Intensity-dependent Rabi model: can a converged truncation be trusted?

A doublet (σz = ±1, σ₊ = σ₋† = |↑⟩⟨↓|) couples to an untruncated oscillator a. In units of a's quantum,
H = a†a + 10σz + 0.51(a√(a†a) + √(a†a)a†)(σ₊ + σ₋).
Among the states that H connects to |0,↓⟩ (no quanta), the lowest level seems to settle when a few are kept. Is that plateau the sector's ground energy?

Bounds are rounded outwards (lower ones down, upper ones up).

a√(a†a)σ₊ annihilates |0,↓⟩, and √(a†a)a†σ₊ and √(a†a)a†σ₋ alternately generate |0,↓⟩, |1,↑⟩, |2,↓⟩, |3,↑⟩, |4,↓⟩, …. In this chain d(n) = ⟨n|H|n⟩ and β(n) = ⟨n−1|H|n⟩², counting sites from 0.
|2j,↓⟩: d(2j) = 2j − 10, β(2j) = 0.2601(2j)².
|2j+1,↑⟩: d(2j+1) = (2j+1) + 10 = 2j + 11, β(2j+1) = 0.2601(2j+1)².
Thus d = −10, 11, −8, 13, −6, 15, −4, 17, … and β = 0, 0.2601, 1.0404, 2.3409, 4.1616, 6.5025, 9.3636, 12.7449, ….

Cut after sites 1, 2, 3, 4, 6 and 8, the chain gives the upper bounds −10.01237841, −10.01269042, −10.01270746, −10.01270832, −10.01270838 and −10.01270838.

Further along, a flat wave of alternating sign has about this energy:
n | (d(n) + d(n+1))/2 | β(n+1) | β(n+2) | mean d minus both √β
2 | 2.5 | 2.3409 | 4.1616 | −1.07
10 | 10.5 | 31.4721 | 37.4544 | −1.23
40 | 40.5 | 437.2281 | 458.8164 | −1.83
200 | 200.5 | 10508.3001 | 10613.1204 | −5.03
1000 | 1000.5 | 260620.4601 | 261141.4404 | −21.0
4000 | 4000.5 | 4163681.0601 | 4165762.6404 | −81.0

Far out, d grows as 2j and √β as 1.02j. Put the amplitudes 1, −1, … on the 100 sites from n = 2j, which have 99 links between them. The energy is (Σd − 2Σ√β)/100:
j | Σd | Σ√β ≥ | energy ≤
100 | 24950 | 12622.5 | −2.9
500 | 104950 | 53014.5 | −10.7
1000 | 204950 | 103504.5 | −20.5
2000 | 404950 | 204484.5 | −40.1
10000 | 2004950 | 1012324.5 | −196.9
Its leading term is (2 − 198·1.02/100)j ≈ −0.0196j, which tends to −∞. So H has no lower bound in this sector, and −10.01270838 is not a ground-state energy.

Longer cuts give −10.01270838 after site 420, −13.39 after site 700 and −27 after site 1400.